Li²⁺ in a spherical cavity with a harmonic potential: Temple and Lehmann bounds

In atomic units, H = −½∇² − 3/r + 0.03125r² acts in the 3D continuum region r < 2, with ψ = 0 at r = 2. Enclose E, the second level with ℓ = 1. Levels are counted within that sector.

Bounds, including intermediate ones, are rounded outwards (lower ones down, upper ones up). Gaps and percentages come from the printed numbers.

If E < ρ ≤ E₃, the third level, then (H − E)(H − ρ) ≥ 0. That gives Temple's E ≥ ⟨H⟩ − variance/(ρ − ⟨H⟩) whenever ⟨H⟩ < ρ. The term 0.03125r² is at least 0. Removing the wall at r = 2 lowers every level, to the Coulomb level n = 1 + 3 = 4, so E₃ ≥ −3²/(2·4²) ≥ −0.2813. A share 0.28 of the kinetic energy holds −3/r above its level n = 2, −1.125/0.28. The other 0.72 sees the empty cavity, whose third level exceeds 14.86, so E₃ ≥ 0.72·14.86 − 1.125/0.28 ≥ 6.681. The tangent 3/r ≤ (27/32)/r² + 8/3 turns the empty cavity's Bessel order 3/2 into 3/4. That function's third positive zero exceeds 9.801, so E₃ ≥ 9.801²/8 − 8/3 ≥ 9.340. Rounding down, take ρ = 9.3.

Put r = 2x and write the radial function as r f(x). On 0 < x < 1,
  Hf = [−x f″ − 4f′ − (12 − x³)f]/(8x).
The measure is x⁴ dx, and f needs f(1) = 0. The first three basis functions are
  f₁ = 1 − x,  Hf₁ = −1/x + 3/2 + (1/8)x² − (1/8)x³
  f₂ = x − x²,  Hf₂ = −(1/2)/x − 1/4 + (3/2)x + (1/8)x³ − (1/8)x⁴
  f₃ = x² − x³,  Hf₃ = −5/4 + (3/4)x + (3/2)x² + (1/8)x⁴ − (1/8)x⁵
i, j | ⟨fᵢ, fⱼ⟩ | ⟨fᵢ, Hfⱼ⟩ | ⟨Hfᵢ, Hfⱼ⟩
1, 1 | 1/105 | 1/2016 | 1891/55440
1, 2 | 1/168 | 11/4032 | 6301/147840
2, 2 | 1/252 | 7/1584 | 160999/2882880
1, 3 | 1/252 | 179/55440 | 54647/1153152
2, 3 | 1/360 | 43/9240 | 123911/1921920
3, 3 | 1/495 | 393/80080 | 221917/2882880

The 2×2 secular equation 2112ε² − 10352ε − 4695 = 0 has roots −0.41790 and 5.3195 (rounded up), so E ≤ 5.3195. Lehmann's vector, which maximizes the Temple bound, is near
  f = 6f₁ + f₂ = 6 − 5x − x²,
  Hf = −(13/2)/x + 35/4 + (3/2)x + (3/4)x² − (5/8)x³ − (1/8)x⁴,
with ⟨H⟩ = 1525/11594 ≈ 0.1315 and variance 4.275. Subtracting 4.275/9.169 ≈ 0.4662 gives E ≥ −0.335.
The 3×3 secular equation ε³ − 18.1499ε² + 48.2297ε + 26.2310 ≈ 0 has roots −0.46163, 3.8491 and 14.763 (rounded up), so E ≤ 3.8491. Lehmann's vector is near
  f = 18f₁ − 49f₂ + 28f₃ = 18 − 67x + 77x² − 28x³,
  Hf = (13/2)/x + 17/4 − (105/2)x + (177/4)x² − (67/8)x³ + (77/8)x⁴ − (7/2)x⁵,
with ⟨H⟩ = 104899/27066 ≈ 3.87567 and variance 0.4601. Subtracting 0.4601/5.424 ≈ 0.08483 gives E ≥ 3.7908.

More polynomials close the gap, which is given relative to Δ = E₃ − E ≈ 6.95:
functions | Ritz upper | Temple with Ritz's vector | Lehmann lower | gap/Δ | seconds
2 | 5.4 | −4.4 | −0.4 | 0.83 | 0.002
3 | 3.850 | 3.683 | 3.794 | 0.0081 | 0.004
4 | 3.848 | 3.732 | 3.794 | 0.0078 | 0.005
5 | 3.8376 | 3.8335 | 3.8365 | 1.6e-4 | 0.007
7 | 3.8374389 | 3.8374234 | 3.8374332 | 8.2e-7 | 0.008
9 | 3.8374385352 | 3.8374385192 | 3.8374385295 | 8.2e-10 | 0.02

The lower bound that each floor gives, with three functions (the last is min Hψ/ψ for a polynomial with two nodes):
floor | ρ | Lehmann
free atom | −0.2813 | no bound
shared kinetic energy | 6.681 | 3.7257
inverse-square tangent | 9.34 | 3.7953
local energy | 10.78 | 3.8113
At ρ = 9.3, raising the lower bound from 3.794 to 3.8374385295 closes 78% of the 3-function gap.

Local-energy bounds on the same level with ∂ψ/∂r = −σψ at r = 2:
σ | lower | upper
0 | 1.0842 | 1.0843
0.5 | 1.3922 | 1.3923
5 | 2.8799 | 2.8800
∞ (ψ = 0) | 3.8374 | 3.8375